The Neumann gap of a dodecomino

· · · A · ·
· · · B · ·
· · C D · ·
E F G H I J
K · · · · ·
L · · · · ·

With ∂ψ/∂n = 0 on the boundary of these 12 unit squares, the continuum −∇² has λ₁ = 0. Bound λ₂. Refine the bounds with high-order elements.

Bounds are rounded outwards (lower ones down, upper ones up). Widths come from the printed bounds.

Let m be the mean of ψ on a square. Over adjacent pairs, Σ(m − m′)² ≤ ∫|∇ψ|², and the variance within the squares is at most ∫|∇ψ|²/π². Adding the variances between and within them gives 1/λ₂ ≤ 1/a + 1/π², where a is the gap of the squares' graph Laplacian.

Dropping DH leaves a tree. Join every pair of squares by its path. By Cauchy–Schwarz, 12/a is at most the largest total length of the paths through one link.

link | smaller side | sizes | each side's summed distances to it | total length
CG | ABCD | 4, 8 | 6, 16 | 4×8 + 8×6 + 4×16 = 144
FG | EFKL | 4, 8 | 6, 16 | 4×8 + 8×6 + 4×16 = 144
CD | ABD | 3, 9 | 3, 24 | 3×9 + 9×3 + 3×24 = 126
EF | EKL | 3, 9 | 3, 24 | 3×9 + 9×3 + 3×24 = 126
GH | HIJ | 3, 9 | 3, 20 | 3×9 + 9×3 + 3×20 = 114
BD | AB | 2, 10 | 1, 33 | 2×10 + 10×1 + 2×33 = 96
EK | KL | 2, 10 | 1, 33 | 2×10 + 10×1 + 2×33 = 96
HI | IJ | 2, 10 | 1, 29 | 2×10 + 10×1 + 2×29 = 88
AB | A | 1, 11 | 0, 43 | 11 + 43 = 54
KL | L | 1, 11 | 0, 43 | 11 + 43 = 54
IJ | J | 1, 11 | 0, 39 | 11 + 39 = 50

So a ≥ 1/12 and λ₂ ≥ 0.0826. The full Laplacian has the diagonal (1, 2, 2, 3, 2, 2, 3, 3, 2, 1, 2, 1). With 0.131 taken off it, the pivots are 0.869, 0.718, 1.87, 0.942, 1.87, 1.33, 1.28, −0.114, 10.7, 0.775, 1.15, 0.0024. Only H's is negative, so a > 0.131 and λ₂ ≥ 0.129. From above, try a bilinear ψ with these corner values:

  ·   ·   · −12 −12   ·   ·
  ·   ·   · −11 −11   ·   ·
  ·   ·  −4  −7  −9   ·   ·
 15  11   1  −5  −8 −12 −13
 17  14   3  −4  −9 −12 −13
 21  21   ·   ·   ·   ·   ·
 23  23   ·   ·   ·   ·   ·

Summed from A to L, ∫|∇ψ|² = (6 + 64 + 204 + 52 + 112 + 700 + 268 + 100 + 76 + 6 + 204 + 24)/6 = 908/3, ∫ψ² = (4764 + 3280 + 606 + 1918 + 7366 + 2242 + 190 + 1570 + 3820 + 5628 + 12090 + 17436)/36 = 30455/18 and ∫ψ = −3/4. Without its mean, ψ gives λ₂ ≤ 0.179. On triangles of diameter h, Crouzeix–Raviart elements with Liu's correction, and conforming linear ones, give these lower and upper bounds:

h | edges | lower | upper | width/upper | time
1 | 84 | 0.144 | 0.179 | 20% | 7 ms
1/2 | 312 | 0.152 | 0.166 | 8.4% | 10 ms
1/4 | 1200 | 0.1559 | 0.1612 | 3.3% | 30 ms
1/8 | 4704 | 0.1574 | 0.1595 | 1.3% | 0.2 s (also bounding λ₃ to λ₆)

The finest mesh also proves λ₃ ≥ ρ = 0.344. For a normalized trial state u of energy Λ < ρ and a field σ with div σ = −Λu and σ·n = 0 on the walls, let η² = ∫|σ − ∇u|². Lehmann–Goerisch gives 1/λ₂ ≤ 1/Λ + ρη²/(Λ²(ρ − Λ)).

degree | triangles | η² | lower | upper Λ | width/upper | time
2 | 48 | 0.00387 | 0.1541 | 0.1611 | 4.3% | 10 ms
3 | 144, graded | 5.3×10⁻⁵ | 0.158339 | 0.158438 | 0.062% | 20 ms
4 | 240, graded | 1.44×10⁻⁶ | 0.1583979 | 0.15840062 | 0.0017% | 40 ms